Four estimates tested against bounds for the transverse-field Ising model on a trigonal bipyramid

The bonds ⟨ij⟩ are 1–2, 1–3, 1–4, 1–5, 2–3, 2–4, 2–5, 3–4, 3–5. With Pauli matrices, H = Σ J ZᵢZⱼ − Σ h Xᵢ. On which side of the lowest eigenvalue E₀ do the usual estimates from three moments of a state φ fall?
  (a) J = −1; h = 3; φ is built from a configuration of lowest energy
  (b) J = 1; h = 1; φ is built from a configuration of lowest energy
  (c) J = −3 on 1–2, 1–3, 2–3 and −1 elsewhere; h = 2 on sites 4, 5 and 1 elsewhere; φ is spread over all configurations

Bounds are rounded outwards (lower ones down, upper ones up), while estimates and Ritz values are rounded to the nearest. Percentages come from the rounded numbers as printed.

(a) No off-diagonal element is positive, so by Perron–Frobenius some ground state is nonnegative and has every symmetry. Up to the site permutations (1 2 3), (1 2) and (4 5), and flipping all spins, the amplitudes (with their weights) are ψ₁ on ↑↑↑↑↑ (2), ψ₂ on ↓↑↑↑↑ (6), ψ₃ on ↑↑↑↓↑ (4), ψ₄ on ↓↓↑↑↑ (6), ψ₅ on ↓↑↑↓↑ (12), ψ₆ on ↑↑↑↓↓ (2). The weight w counts the configurations that share an amplitude. H is symmetric for the squared norm Σ wψ², and ⟨H⟩ = Σ wψ(Hψ)/Σ wψ². On the amplitudes, H acts as
  (Hψ)₁ = −9ψ₁ − 9ψ₂ − 6ψ₃
  (Hψ)₂ = −3ψ₁ − ψ₂ − 6ψ₄ − 6ψ₅
  (Hψ)₃ = −3ψ₁ − 3ψ₃ − 9ψ₅ − 3ψ₆
  (Hψ)₄ = −6ψ₂ + 3ψ₄ − 6ψ₅ − 3ψ₆
  (Hψ)₅ = −3ψ₂ − 3ψ₃ − 3ψ₄ − 5ψ₅
  (Hψ)₆ = −6ψ₃ − 9ψ₄ + 3ψ₆

φ = (1, 0, 0, 0, 0, 0) has Hφ = (−9, −3, −3, 0, 0, 0) and H²φ = (126, 30, 36, 18, 18, 18). Its means of H, H² and H³ are −18/2, 252/2, −3240/2, so its energy is η = −9, with variance σ² = 45 and third central moment κ = 324. In the span of φ and Hφ, the Ritz values are η + y ± √(y² + σ²) with y = κ/(2σ²), here −27/5 ± √(324/25 + 45) ≈ −13.013, 2.213, and φ's squared overlap with the lower state is p = [1 + y/√(y² + σ²)]/2 ≈ 0.736.

For any positive ψ, the lowest level is a weighted average of the entry-by-entry ratios Hψ/ψ, as the overlap of ψ with that nonnegative ground state shows. So the least ratio is a lower bound (Barta), while ⟨H⟩ is an upper bound. ψ = (47, 21, 25, 14, 16, 15) gives Hψ = (−762, −342, −405, −225, −260, −231), with ratios of about −16.21, −16.29, −16.2, −16.07, −16.25, −15.4. The least gives E₀ ≥ −114/7 ≥ −16.2858, and ⟨H⟩ = (−71628 − 43092 − 40500 − 18900 − 49920 − 6930)/(4418 + 2646 + 2500 + 1176 + 3072 + 450) ≤ −16.1947.

Hence −16.2858 ≤ E₀ ≤ −16.1947, a gap of 1.3% of the trial energy's depth below the best unsymmetrized configuration (at −9). Numerically (uncertified) E₀ ≈ −16.1962, so the lower bound has 98% of the slack.

Set against that enclosure, the estimates from φ (with the Ritz values and p unrounded) are
  Weinstein, η − σ: −15.708, above E₀
  Temple, η − σ²/(β − η) with the upper Ritz value for β: −13.013, above E₀
  Davidson, which multiplies the lower Ritz value's gain on η by 2 − p: −14.071, above E₀
  connected moments, η − σ⁴/κ: −15.250, above E₀
Temple's formula has returned the lower Ritz value, an upper bound: it needs a β that is at most the second level. Weinstein's interval η ± σ always holds some level, but here not the lowest.

(b) Now
  (Hψ)₁ = 9ψ₁ − 3ψ₂ − 2ψ₃
  (Hψ)₂ = −ψ₁ + ψ₂ − 2ψ₄ − 2ψ₅
  (Hψ)₃ = −ψ₁ + 3ψ₃ − 3ψ₅ − ψ₆
  (Hψ)₄ = −2ψ₂ − 3ψ₄ − 2ψ₅ − ψ₆
  (Hψ)₅ = −ψ₂ − ψ₃ − ψ₄ − 3ψ₅
  (Hψ)₆ = −2ψ₃ − 3ψ₄ − 3ψ₆

φ = (0, 0, 0, 1, 0, 0) has Hφ = (0, −2, 0, −3, −1, −3) and H²φ = (6, 6, 6, 18, 8, 18). Its means of H, H² and H³ are −18/6, 108/6, −600/6, so η = −3, with σ² = 9 and κ = 8. The Ritz values are −23/9 ± √(16/81 + 9) ≈ −5.588, 0.477, and p ≈ 0.573.

ψ = (7, 21, 15, 46, 26, 53) gives Hψ = (−30, −130, −93, −285, −160, −327), with ratios of about −4.29, −6.19, −6.2, −6.20, −6.15, −6.17. The least gives E₀ ≥ −31/5 = −6.2, and ⟨H⟩ = (−420 − 16380 − 5580 − 78660 − 49920 − 34662)/(98 + 2646 + 900 + 12696 + 8112 + 5618) ≤ −6.1729.

Hence −6.2 ≤ E₀ ≤ −6.1729, a gap of 0.85% of the trial energy's depth below the best unsymmetrized configuration (at −3). Numerically E₀ ≈ −6.1738, so the lower bound has 97% of the slack.

Set against that enclosure, the estimates from φ (with the Ritz values and p unrounded) are
  Weinstein: −6.000, above E₀
  Temple: −5.588, above E₀
  Davidson: −6.693, below E₀
  connected moments: −13.125, below E₀

(c) Now
  (Hψ)₁ = −15ψ₁ − 3ψ₂ − 4ψ₃
  (Hψ)₂ = −ψ₁ + ψ₂ − 2ψ₄ − 4ψ₅
  (Hψ)₃ = −2ψ₁ − 9ψ₃ − 3ψ₅ − 2ψ₆
  (Hψ)₄ = −2ψ₂ + 5ψ₄ − 4ψ₅ − ψ₆
  (Hψ)₅ = −2ψ₂ − ψ₃ − 2ψ₄ + ψ₅
  (Hψ)₆ = −4ψ₃ − 3ψ₄ − 3ψ₆

φ = (1, 1, 1, 1, 1, 1) has Hφ = (−22, −6, −16, −2, −4, −10) and H²φ = (412, 36, 220, 28, 28, 100). Its means of H, H² and H³ are −224/32, 2624/32, −37184/32, so η = −7, with σ² = 33 and κ = −126. The Ritz values are −98/11 ± √(441/121 + 33) ≈ −14.963, −2.856, and p ≈ 0.342.

ψ = (57, 4, 18, 2, 2, 6) gives Hψ = (−939, −65, −294, −12, −28, −96), with ratios of about −16.47, −16.25, −16.33, −6, −14, −16. The least gives E₀ ≥ −313/19 ≥ −16.4737, and ⟨H⟩ = (−107046 − 1560 − 21168 − 144 − 672 − 1152)/(6498 + 96 + 1296 + 24 + 48 + 72) = −1689/103 ≤ −16.3980.

Hence −16.4737 ≤ E₀ ≤ −16.3980, a gap of 5.4% of the trial energy's depth below the best unsymmetrized configuration (at −15). Numerically E₀ ≈ −16.4198, so the lower bound has 71% of the slack.

Set against that enclosure, the estimates from φ (with the Ritz values and p unrounded) are
  Weinstein: −12.745, above E₀
  Temple: −14.963, above E₀
  Davidson: −20.199, below E₀
  connected moments: 1.643, above E₀